Grand potential of free fermions on a three-dimensional net with coordination 5 at T = 1/2

The infinite net has sites A, B, C and D in each cell (r₁,r₂,r₃). The bonds are A–B, A–C, A–C(1,0,0), A–C(0,0,−1), A–D(1,−1,0), B–C(0,1,0), B–D, B–D(1,0,0), B–D(0,0,−1), C–D and their translates, where a bare letter means cell 0. Spinless fermions hop with the one-particle matrix h, whose elements are −1 on every bond, at zero chemical potential. With Boltzmann's constant 1, bound W = −T ln 2 − Ω, where Ω is the grand potential per site.

Bounds are rounded outwards (lower ones down, upper ones up), and the gaps between them come from the printed numbers.

Over h's eigenvalues ε, Ω = ⟨ε⟩/2 − T⟨ln 2cosh(ε/2T)⟩. So W is the mean of g(x) = (1/2) ln cosh(√x) over the spectrum of x = h². As a sum of T ln(1 + x/ν²) over Matsubara frequencies ν, g has derivatives of alternating sign. The largest absolute row sum of h is 5, so x ≤ 25.

Summing the squares in a row of hᵏ gives the diagonal of h²ᵏ.
h²: 5×1² = 5; h⁴: 5² + 5×2² + 10×1² = 55; h⁶: 12² + 3×11² + 10² + 2×4² + 13×3² + 6×2² + 11×1² = 791; h⁸: 55² + 4×32² + 30² + 10×20² + 10² + 6×8² + 8×6² + 16×4² + 2×3² + 14×2² + 8×1² = 13131.

For k = 0, 1, …, the moments mₖ = ⟨xᵏ⟩ begin 1, 5, 55, 791, 13131, 237895, 4564501, 91162405. The means of (25 − x)xᵏ begin 20, 70, 584, 6644, 90380, 1382874.

A Gauss, Radau or Lobatto rule replaces the spectrum by a few weighted nodes with the same moments up to order K, fixing none, one or both ends of x's range as nodes. The others are the roots of a polynomial that is orthogonal under the weight which vanishes at those ends. The rule integrates a Hermite interpolant of g, whose remainder has one sign, so rules with a node at 0 give lower bounds and the others upper bounds.
K = 1: Lobatto gives (4/5) g(0) + (1/5) g(25), so W ≥ 0.430.
   Gauss gives g(5), so W ≤ 0.778.
K = 2: Radau gives (6/11) g(0) + (5/11) g(11), so W ≥ 0.596.
   Radau gives (40/43) g(7/2) + (3/43) g(25) ≈ 0.559 + 0.150, so W ≤ 0.709.
K = 3: Lobatto gives (339/730) g(0) + 0.5037 g(292/35) + (93/2915) g(25) ≈ 0 + 0.5537 + 0.0687, so W ≥ 0.622.
   Gauss, from the roots of 5x² − 86x + 155, gives 0.7746 g((43 − √1074)/5) + 0.2254 g((43 + √1074)/5) ≈ 0.307 + 0.361, so W ≤ 0.668.
K = 4: Radau, from the roots of 465x² − 11075x + 48262, gives 0.38254 g(0) + 0.49953 g(5.742) + 0.11793 g(18.08) ≈ 0 + 0.427 + 0.210, so W ≥ 0.637.
   Radau, from the roots of 1695x² − 23000x + 31006, gives 0.69144 g(1.5179) + 0.29065 g(12.051) + 0.017911 g(25) ≈ 0.215 + 0.404 + 0.039, so W ≤ 0.658.
K = 5: Lobatto, from the roots of 15503x² − 305813x + 1079898, gives 0.3424 g(0) + 0.48026 g(4.6074) + 0.16652 g(15.119) + 0.01079 g(25) ≈ 0 + 0.3522 + 0.2661 + 0.0232, so W ≥ 0.6415.
   Gauss, from the roots of 9231x³ − 274221x² + 1893146x − 1685296, gives 0.593399 g(1.04195) + 0.334856 g(8.83721) + 0.0717452 g(19.8274) ≈ 0.1334 + 0.3821 + 0.1349, so W ≤ 0.6504.
K = 6: Radau, from the roots of 1685296x³ − 60767081x² + 600540411x − 1418516662, gives 0.29956 g(0) + 0.43827 g(3.4530) + 0.21500 g(11.612) + 0.047168 g(20.993) ≈ 0 + 0.2606 + 0.2919 + 0.0917, so W ≥ 0.6442.
   Radau, from the roots of 9244802x³ − 235617647x² + 1366591732x − 974158994, gives 0.5401 g(0.8269) + 0.3480 g(7.371) + 0.10489 g(17.289) + 0.006994 g(25) ≈ 0.0990 + 0.3526 + 0.1817 + 0.0151, so W ≤ 0.6484.

Gaps are relative to the last row's midpoint, W ≈ 0.646, and some odd K are skipped.
K | W ≥ | W ≤ | gap/W
6 | 0.6442 | 0.6484 | 0.65%
7 | 0.6451 | 0.6472 | 0.33%
8 | 0.64580 | 0.64674 | 0.15%
10 | 0.64618 | 0.64641 | 0.036%
12 | 0.646270 | 0.646326 | 0.0087%
14 | 0.646289 | 0.646303 | 0.0022%
These rules and 14 exact moments took 0.5 s. The high-temperature series begins 5/4 − 55/24 + 791/90 − 24803/560 ≈ −36.54, with growing terms. At K = 8, knowing only x ≤ 50 gives W ≤ 0.64698, and having no ceiling W ≤ 0.64716, which multiply the gap by 1.3 and 1.4.

Now reverse the hopping's sign on the bond A–C and its translates.
At A and C, h²: 5×1² = 5; h⁴: 5² + 3×2² + 10×1² = 47; h⁶: 11² + 2×10² + 9² + 7² + 2×3² + 7×2² + 22×1² = 519.
At B and D, h²: 5×1² = 5; h⁴: 5² + 3×2² + 10×1² = 47; h⁶: 2×10² + 3×9² + 5×3² + 7×2² + 19×1² = 535.
The moments become 1, 5, 47, 527, 6451, 83695, …, first differing at m₂. With the same K for both models, it takes K = 4 to prove that this lowers Ω, by W ≥ 0.661 against the old bound, W ≤ 0.658.